Order of two Bloch levels at k = (0, 0, 1/2) in a base-centred monoclinic lattice with space group C2/m

A particle in the infinite continuum has H = −∇² + V, with

V = −0.3 C₁ + 0.4 C₂
C₁ = cos z
C₂ = cos(x − 2z) cos y

The coordinates are the phases bᵢ·r of the conventional cell's reciprocal basis, so ∇² = ∂x² + 0.5∂x∂z + 1.25∂y² + 1.5∂z², with energies in units of ħ²b₁²/2m. Reciprocal vectors G = (h, j, l) have integer entries with h + j even, and |G|² = h² + 0.5hl + 1.25j² + 1.5l².

At Bloch vector k = (0, 0, 1/2), sector A is even under (x, y, z) → (−x, −y, −z) and (x, −y, z). Sector B is odd under (−x, −y, −z) and (−x, y, −z). Bound their lowest levels, E_A and E_B, and Δ = E_B − E_A.

Bounds are rounded outwards (lower ones down, upper ones up). Percentages, and bounds on Δ for this V, come from the printed numbers.

Term by term, V ≥ v = −(0.3×1 + 0.4×1) = −0.7.

Sector A has symmetrized waves of kinetic energy 0.375, 2.375, 2.875, …, of which seven are needed.

function | kinetic energy t | mean square
f₁ = cos(z/2) | 0.375 | 1/2
f₂ = cos(x − z/2) cos y | 2.375 | 1/4
f₃ = cos(3z/2) | 3.375 | 1/2
f₄ = cos(x − 3z/2) cos y | 4.875 | 1/4
f₅ = cos(5z/2) | 9.375 | 1/2
f₆ = cos(x − 5z/2) cos y | 10.375 | 1/4
f₇ = cos(x − 7z/2) cos y | 18.875 | 1/4

C₁f₁ = (1/2) f₁ + (1/2) f₃
C₂f₁ = (1/2) f₄ + (1/2) f₆
Vf₁ = −0.15 f₁ − 0.15 f₃ + 0.2 f₄ + 0.2 f₆
C₁f₃ = (1/2) f₁ + (1/2) f₅
C₂f₃ = (1/2) f₂ + (1/2) f₇
Vf₃ = −0.15 f₁ + 0.2 f₂ − 0.15 f₅ + 0.2 f₇

So f₁ has energy θ = 0.375 − 0.15 = 0.225, and squared couplings (after normalization) w₃ = 0.15² = 0.0225, w₄ = 0.2²/2 = 0.02 and w₆ = 0.2²/2 = 0.02. Orthogonal to f₁ and f₃, H ≥ t + v ≥ 2.375 − 0.7 = 1.675. So E = 0.2106 is a lower bound if the Schur complement of H − E on f₁ and f₃ is nonnegative. Each other function lowers that by at most the product of its couplings over t + v − E, which leaves 1/2 × [[a, b], [b, c]], with
a = 0.0144 − 0.02/3.9644 − 0.02/9.4644 ≥ 0.00724
c = 3.1644 − 0.02/1.4644 − 0.0225/8.4644 − 0.02/17.9644 ≥ 3.14697
b = −0.15
As a > 0 and ac ≥ b², E_A ≥ 0.2106. From above, f₁ + u f₃ has energy (0.225 − 0.3 u + 3.375 u²)/(1 + u²), and u = 0.048 gives E_A ≤ 0.2179.

Sector B starts at t = 0.375, 2.375, 2.875, …, of which seven are needed.

function | t | mean square
g₁ = sin(z/2) | 0.375 | 1/2
g₂ = sin(x − z/2) cos y | 2.375 | 1/4
g₃ = sin(3z/2) | 3.375 | 1/2
g₄ = sin(x − 3z/2) cos y | 4.875 | 1/4
g₅ = sin(5z/2) | 9.375 | 1/2
g₆ = sin(x − 5z/2) cos y | 10.375 | 1/4
g₇ = sin(x − 7z/2) cos y | 18.875 | 1/4

C₁g₁ = −(1/2) g₁ + (1/2) g₃
C₂g₁ = (1/2) g₄ − (1/2) g₆
Vg₁ = 0.15 g₁ − 0.15 g₃ + 0.2 g₄ − 0.2 g₆
C₁g₃ = (1/2) g₁ + (1/2) g₅
C₂g₃ = (1/2) g₂ − (1/2) g₇
Vg₃ = −0.15 g₁ + 0.2 g₂ − 0.15 g₅ − 0.2 g₇

Here θ = 0.375 + 0.15 = 0.525, and w₃ = 0.15² = 0.0225, w₄ = 0.2²/2 = 0.02 and w₆ = 0.2²/2 = 0.02. Keeping g₁ and g₃, with E = 0.5094 below 2.375 − 0.7:
a = 0.0156 − 0.02/3.6656 − 0.02/9.1656 ≥ 0.00796
c = 2.8656 − 0.02/1.1656 − 0.0225/8.1656 − 0.02/17.6656 ≥ 2.84455
b = −0.15
As a > 0 and ac ≥ b², E_B ≥ 0.5094. From above, g₁ + u g₃ has energy (0.525 − 0.3 u + 3.375 u²)/(1 + u²), and u = 0.052 gives E_B ≤ 0.5172.

So far 0.2915 ≤ Δ ≤ 0.3066, which already puts A lower. Now let P project on a sector's n functions of least kinetic energy, listed above or not. Ritz's upper bound ignores the rest. Schur's lower bound keeps the couplings to them, but lowers V to −0.7 among them. Aronszajn's lowers W = V + 0.7 ≥ 0 to WP(PWP)⁻¹PW, and also bounds the second level, which Temple's inequality needs.

sector | n | Ritz (upper) | Schur | Aronszajn | Temple | (upper − best lower)/splitting | time
A | 1 | 0.225 | 0.208 | 0.209 | 0.181 | 5.3% | 5 ms
A | 3 | 0.225 | 0.208 | 0.209 | 0.194 | 5.3% | 5 ms
A | 7 | 0.2136 | 0.2112 | 0.2112 | 0.2032 | 0.80% | 5 ms
A | 16 | 0.2136 | 0.2112 | 0.2113 | 0.2033 | 0.77% | 7 ms
A | 36 | 0.2114322 | 0.2114260 | 0.2114260 | 0.2113775 | 0.0021% | 8 ms
A | 81 | 0.21142628 | 0.21142621 | 0.21142621 | 0.21142525 | 2.3×10⁻⁵% | 18 ms
B | 1 | 0.525 | 0.506 | 0.507 | 0.470 | 6.0% | 4 ms
B | 3 | 0.525 | 0.506 | 0.507 | 0.489 | 6.0% | 4 ms
B | 7 | 0.5125 | 0.5104 | 0.5104 | 0.5020 | 0.70% | 4 ms
B | 16 | 0.5125 | 0.5104 | 0.5104 | 0.5020 | 0.70% | 5 ms
B | 36 | 0.5105788 | 0.5105717 | 0.5105717 | 0.5105074 | 0.0024% | 7 ms
B | 81 | 0.51057206 | 0.51057199 | 0.51057199 | 0.51057101 | 2.3×10⁻⁵% | 15 ms

Hence 0.29914571 ≤ Δ ≤ 0.29914585, and A is lower. Among all the levels at this k (uncertified), E_A is band 1 and E_B is band 2.

First-order perturbation theory gives Δ = 0.3. Second order gives 0.225 − 0.0225/3 − 0.02/4.5 − 0.02/10 ≈ 0.21106 for A, which is provably too low, by about 0.12% of |Δ|. For B it gives 0.525 − 0.0225/3 − 0.02/4.5 − 0.02/10 ≈ 0.51106, which is provably too high, by about 0.16% of |Δ|.

By Hellmann–Feynman, ⟨C⟩ is a level's slope in that term's amplitude. The means in the converged states are uncertified, and the last column is proved.

term | mean in f₁ | in state A | in g₁ | in state B | Δ without the term
C₁ | 1/2 | 0.55 | −1/2 | −0.45 | [−0.000001, 0.000001]
C₂ | 0 | −0.03 | 0 | −0.03 | [0.299, 0.300]